Ising model on the breathing pyrochlore lattice, with J₁, J₂, J₃ and Y

The infinite breathing pyrochlore lattice has sites (0,0,0), (2,2,0), (2,0,2), (0,2,2), repeated with periods (5,5,0), (5,0,5) and (0,5,5), with metric R² = x² + y² + z². Each site has a spin σ = ±1, and H = Σ J σᵢσⱼ + Σ Y σᵢσⱼσₖσₗ, counting each pair once, with couplings labelled by symmetry class. Y acts on every image of the regular tetrahedron (0,0,0), (2,2,0), (2,0,2), (0,2,2) (1/4 per site).

class | R² | example | pairs per site
1 | 8 | (0,0,0) to (2,2,0) | 3/2
2 | 18 | (−3,−3,0) to (0,0,0) | 3/2
3 | 38 | (0,0,0) to (5,−3,2) | 6

Bound the ground-state energy per site, E₀, for (J₁, J₂, J₃, Y) = (8, −3, −2, −3), (4, −1, −1, 2), (−2, 1, 2, 1) and (5, −1, 1, −1).

With spatial averages C = ⟨σᵢσⱼ⟩ and U = ⟨σᵢσⱼσₖσₗ⟩, the energy per site is E = (3/2)J₁C₁ + (3/2)J₂C₂ + 6J₃C₃ + (1/4)YU. An inequality that holds in every state of a small cluster can be averaged over all the cluster's symmetry images. That makes it a linear constraint on these moments in any configuration, periodic or not. Below, a, b, c, … are the values on a cluster's sites, in order, and brackets give the classes of their pairs. Each step adds a constraint that the last optimum violates, and minimizes E again. The steps were picked from a wider search, with the final certificate known.

For (8, −3, −2, −3), E = 12C₁ − (9/2)C₂ − 12C₃ − (3/4)U. Term by term, E ≥ −117/4 at the moments (C₁, C₂, C₃, U) = (−1, 1, 1, 1).
On the triangle a (0,0,0), b (2,2,0), c (5,−3,2) [ab in class 1; ac, bc in 3], ⟨(a+b−c)²⟩ = 3 + 2C₁ − 4C₃ ≥ 1, as the sum is odd, so L₁ = 1 + C₁ − 2C₃ ≥ 0. It was −2 at the last optimum; now linear programming gives E ≥ −69/4 at (−1, 1, 0, 1).
On the triangle a (−3,−3,0), b (0,0,0), c (2,0,2) [bc in 1; ab in 2; ac in 3], (b+c−a)² ≥ 1 gives L₂ = 1 + C₁ − C₂ − C₃ ≥ 0. It was −1; now E ≥ −51/4 at (−1, 0, 0, 1).
On (0,0,0), (2,2,0), (2,0,2) [all pairs in class 1], (a+b+c)² ≥ 1 gives L₃ = 1 + 3C₁ ≥ 0. It was −2; now E ≥ −41/4 at (−1/3, 1/3, 1/3, 1).
On a (0,−3,−3), b (7,−3,0), c (0,0,0), d (2,2,0), e (5,−3,2), f (2,0,2) [be, cd, cf, df in 1; ac, ef in 2; ad, af, bf, ce, de in 3; ae, bd in a further class 4, with R² = 50; ab, bc in a further class 5, with R² = 58], ⟨(c+d+2f−a−b−e)²⟩ = 9 + 12C₁ − 6C₂ − 14C₃ ≥ 1, so L₄ = 4 + 6C₁ − 3C₂ − 7C₃ ≥ 0. It was −4/3; now E ≥ −33/4 at (−1/3, −1/9, 1/3, 1).
On a (2,−3,−5), b (0,−3,−3), c (7,−3,0), d (0,0,0), e (2,2,0), f (5,−3,2), g (2,0,2) [ab, cf, de, dg, eg in 1; bd, fg in 2; ad, be, bg, cg, df, ef in 3; ac, ae, bf, ce in 4; af, ag, bc, cd in 5], ⟨(a+b+c−d−e+f−g)²⟩ = 7 + 10C₁ − 4C₂ − 12C₃ ≥ 1, so L₅ = 3 + 5C₁ − 2C₂ − 6C₃ ≥ 0. It was −4/9; now E ≥ −31/4 at (−1/3, 2/3, 0, 1).
On a (−3,0,−3), b (−3,−3,0), c (0,0,0), d (2,2,0), e (2,0,2), f (0,2,2), add these lines, whose means follow the arrows:
  cd + ce + cf + de + df + ef → 6C₁
  −(ac + bc) − 2ab → −4C₂
  −(af + bf) − 2(ad + be) → −6C₃
  −cdef → −U
Over 2⁶ states the least sum is −5, so L₆ = 5 + 6C₁ − 4C₂ − 6C₃ − U ≥ 0. It was −2/3; now E ≥ −91/12 at (−1/3, 1/3, 1/9, 1).
The certificate is E + 91/12 = (7/12)L₃ + (7/4)L₅ + (1/4)L₆ + (1/2)(1 − U), in which no term is negative. From above, a search of periodic cells suggests σ = −1 only at (−3,0,−3), (5,2,−3), (−3,−3,0), (0,0,0), (−8,2,0), (5,5,0), (5,−3,2), (−8,0,2), (0,2,2), (−3,5,2), (5,0,5), (−3,2,5), with periods (10,5,−5), (10,−5,5), (5,10,5) (24-site cell). Per cell 24 of 36, 12 of 36 and 64 of 144 pairs are antiparallel, which matches the optimum, so E₀ = −91/12.
Relative to the ordering energy (a uniformly random configuration’s energy minus this one’s), 91/12, the gap went 286%, 127%, 68%, 35%, 8.8%, 2.2%, 0, and dropping one constraint reopens it to 15% (L₃), 8.8% (L₅) or 2.2% (L₆). For general couplings the multipliers are (6J₁ + 3J₂ + 16J₃)/12 on L₃, (3J₂ − 8J₃)/4 on L₅, (4J₃ − 3J₂)/4 on L₆ and (3J₂ − 4J₃ − Y)/4 on (1 − U). Varying Y alone, the proof holds for Y ≤ −1.

For (4, −1, −1, 2), E = 6C₁ − (3/2)C₂ − 6C₃ + (1/2)U. With L₁ to L₆, E ≥ −4 at (−1/3, −1/3, 1/3, −1).
On the regular tetrahedron a (0,0,0), b (2,2,0), c (2,0,2), d (0,2,2) [all pairs in class 1; abcd in U], ⟨(1−a)(1−b)(1−c)(1−d) + (1+a)(1+b)(1+c)(1+d)⟩ = 2 + 12C₁ + 2U, so L₇ = 1 + 6C₁ + U ≥ 0. It was −2; now E ≥ −7/2 at (0, 0, 1/2, −1).
The certificate is E + 7/2 = (3/4)L₁ + (3/4)L₅ + (1/4)L₇ + (1/4)(1 + U). Take σ = −1 only at (2,5,−3), (0,0,0), (5,−3,2), (−3,2,5), with periods (10,0,0), (0,10,0), (0,0,10) (16-site cell). Per cell 12 of 24, 12 of 24 and 24 of 96 pairs are antiparallel, which matches the optimum, so E₀ = −7/2.
Relative to the ordering energy, 7/2, the gap went 14%, 0, and dropping one constraint reopens it to 14% (L₁), 7.1% (L₅) or 14% (L₇). As C₁ = (1/6)L₇ − (1/6)(1 + U), any configuration within ε of E₀ has −(2/3)ε ≤ C₁ ≤ (2/3)ε.

For (−2, 1, 2, 1), E = −3C₁ + (3/2)C₂ + 12C₃ + (1/4)U. With L₁ to L₇, E ≥ −67/4 at (1, −1, −1, −1).
On (−5,2,−3), (0,0,0), (−3,5,2) [all pairs in class 3], (a+b+c)² ≥ 1 gives L₈ = 1 + 3C₃ ≥ 0. It was −2; now E ≥ −35/4 at (1, −1, −1/3, −1).
On the sites of L₂, (a+b−c)² ≥ 1 gives L₉ = 1 − C₁ + C₂ − C₃ ≥ 0. It was −2/3; now E ≥ −31/4 at (1, −1/3, −1/3, −1).
On the regular tetrahedron a (0,0,0), b (2,2,0), c (2,0,2), d (0,2,2), add:
  −(ab + ac + ad + bc + bd + cd) → −6C₁
  3abcd → 3U
Over 2⁴ states the least sum is −3, so L₁₀ = 1 − 2C₁ + U ≥ 0. It was −2; now E ≥ −29/4 at (1, −1/3, −1/3, 1).
The certificate is E + 29/4 = (9/2)L₈ + (3/2)L₉ + (1/4)L₁₀ + (1 − C₁). Take σ = −1 only where y ≡ 0 mod 2 (8-site cell). Per cell 0 of 12, 8 of 12 and 32 of 48 pairs are antiparallel, which matches the optimum, so E₀ = −29/4.
Relative to the ordering energy, 29/4, the gap went 131%, 21%, 6.9%, 0, and dropping one constraint reopens it to 124% (L₈), 14% (L₉) or 6.9% (L₁₀). The simpler choice of σ = −1 only where y ≡ 0 mod 5 (4-site cell) has moments (−1/3, −1/3, −1/3, 1), so the certificate's nonzero terms are L₉ = 4/3, L₁₀ = 8/3 and 1 − C₁ = 4/3, and it lies (3/2)·(4/3) + (1/4)·(8/3) + 4/3 = 4 above the lower bound.

For (5, −1, 1, −1), E = (15/2)C₁ − (3/2)C₂ + 6C₃ − (1/4)U. With L₁ to L₁₀, E ≥ −25/4 at (−1/3, 1, −1/3, 1).
The certificate is E + 25/4 = (5/2)L₃ + 2L₈ + (3/2)(1 − C₂) + (1/4)(1 − U). Take σ = −1 only where y ≡ 0, 7 mod 10 (8-site cell). Per cell 8 of 12, 0 of 12 and 32 of 48 pairs are antiparallel, which matches the optimum, so E₀ = −25/4.
Relative to the ordering energy, 25/4, dropping one constraint reopens the gap to 64% (L₈). Dropping just L₃ costs nothing. For general couplings the multipliers are J₁/2 on L₃, 2J₃ on L₈, −3J₂/2 on (1 − C₂) and −Y/4 on (1 − U). Varying J₂ alone, the proof holds for J₂ ≤ 0. Above 0 the structure is beaten by σ = −1 only where y ≡ 0 mod 5 (4-site cell), with moments (−1/3, −1/3, −1/3, 1).

The searches whose results were kept took 0.9 s.